Weighted Anderson clusters for the spin-(5/2, ½, ½) Heisenberg diamond chain with bonds between its nodes

Each cell n ∈ ℤ has spins aₙ, bₙ and cₙ of lengths 5/2, ½ and ½ (ħ = 1), and

H = Σₙ [aₙ·bₙ + aₙ·cₙ + bₙ·aₙ₊₁ + cₙ·aₙ₊₁ − 1.5 bₙ·cₙ + 2 aₙ·aₙ₊₁].

Bound the ground-state energy per cell, e, by sharing each coupling among its copies in a finite cluster, equally and then optimally.

Gaps come from the printed, rounded bounds.

If the translates of K add up to H, then e is at least K's lowest level. All bounds are verified and rounded outwards. On the consecutive sites a₁, b₁, c₁, a₂, b₂ (written a₁…b₂), equal shares give

K = (1/2) (a₁·b₁ + a₂·b₂) + a₁·c₁ + b₁·a₂ + c₁·a₂ − (3/2) b₁·c₁ + 2 a₁·a₂.

The lowest sectors of K begin at −18.461 for total spin ½ (6 multiplets), −18.552 for 3/2 (8), −15.220 for 5/2 (8) and −10.070 for 7/2 (8). So e ≥ −18.552.

The lowest multiplet has ⟨a₁·b₁⟩ = 1.05 and ⟨a₂·b₂⟩ = −1.06. To first order, moving part of a positive coupling to a copy with a higher mean raises the level. Optimizing and rounding gives

K = a₁·b₁ + a₁·c₁ + b₁·a₂ + c₁·a₂ − 1.5 b₁·c₁ + 2 a₁·a₂.

The lowest sectors of K begin at −17.875 for total spin ½, −17.875 for 3/2, −14.875 for 5/2 and −9.875 for 7/2. So e ≥ −17.875. These shares leave b₂ out altogether.

Matrix-product states of bond dimension χ give e ≤ −14.622 (χ = 2), −14.953 (χ = 4), −15.051 (χ = 8), −15.132 (χ = 16), −15.148 (χ = 32) and −15.154 (χ = 48). For 9 of the 16 clusters tried, picked by their results, the table has the lower bound with equal shares, that level's total spin, and the bound with optimized shares. A gap is the distance to −15.154 as a fraction of |e| ≈ 15.154.

cluster | spins | states | equal shares | total spin | gap | optimized | gap | time
a₁…a₂ | 4 | 144 | −17.875 | degenerate | 18% | −17.875 | 18% | 0.02 s
a₁…b₂ | 5 | 288 | −18.552 | 3/2 | 22% | −17.875 | 18% | 0.02 s
c₁…b₃ | 6 | 576 | −19.484 | 0 | 29% | −17.875 | 18% | 0.04 s
a₁…a₃ | 7 | 3456 | −16.139 | ½ | 6.5% | −15.817 | 4.4% | 0.1 s
b₁…c₃ | 8 | 2304 | −19.862 | 1 | 31% | −17.87501 | 18% | 0.1 s
a₁…b₃ | 8 | 6912 | −16.686 | 1 | 10% | −15.817 | 4.4% | 0.7 s
c₁…a₄ | 8 | 6912 | −16.686 | 1 | 10% | −15.817 | 4.4% | 0.8 s
a₁…c₃ | 9 | 13824 | −17.384 | 3/2 | 15% | −15.817 | 4.4% | 5 s
b₁…b₄ | 10 | 27648 | −17.515 | 1 | 16% | −15.817 | 4.4% | 42 s

So −15.817 ≤ e ≤ −15.154. The lower bound comes from the row a₁…a₃, by a separate certificate that is not printed. The cluster b₁…c₃, which cuts a₁·b₁, a₁·c₁, a₁·a₂ on the left and b₃·a₄, c₃·a₄, a₃·a₄ on the right, leaves an optimized gap of 2.72101, which is 4.1 times the 0.663 of c₁…a₄, which cuts a₁·c₁, b₁·a₂, b₁·c₁, a₁·a₂ on the left and a₄·b₄, a₄·c₄, a₄·a₅ on the right. On a₁…a₃ optimizing gains 0.322. With the rest kept equal, reweighting aₙ·bₙ, aₙ·cₙ, bₙ·aₙ₊₁ and cₙ·aₙ₊₁ alone recovers over 99.9% of the unrounded gain; bₙ·cₙ alone, under 0.1%; aₙ·aₙ₊₁ alone, under 0.1%.

On a₁…a₃, the rounded shares below, listed from left to right, prove e ≥ −15.822. This cluster's −15.817 in the table above uses the shares before rounding. At the optimum, some state of the lowest level gives all copies of a term one mean. The means are uncertified.

term | copies' means at equal shares | new shares | common mean at the optimum | trial state
aₙ·bₙ | −1.69, 1.19 | 0.44, 0.56 | −0.238 | −0.222
aₙ·cₙ | −1.69, 1.19 | 0.44, 0.56 | −0.238 | −0.222
bₙ·aₙ₊₁ | 1.19, −1.69 | 0.56, 0.44 | −0.238 | −0.221
cₙ·aₙ₊₁ | 1.19, −1.69 | 0.56, 0.44 | −0.238 | −0.222
bₙ·cₙ | 0.25, 0.25 | −0.75, −0.75 | 0.250 | 0.250
aₙ·aₙ₊₁ | −7.38, −7.38 | 1, 1 | −7.245 | −6.946

With coupling J on aₙ·aₙ₊₁, the cluster a₁…b₂ has these rounded best shares. The upper bounds use χ ≤ 16.

J | equal-share bound | shares of aₙ·bₙ | e ≥ | e ≤
0.5 | −6.923 | 1, 0 | −6.25 | −5.782
1 | −10.551 | 1, 0 | −10.125 | −8.465
3 | −27.099 | 1, 0 | −26.625 | −22.161
4 | −35.737 | 1, 0 | −35.375 | −29.269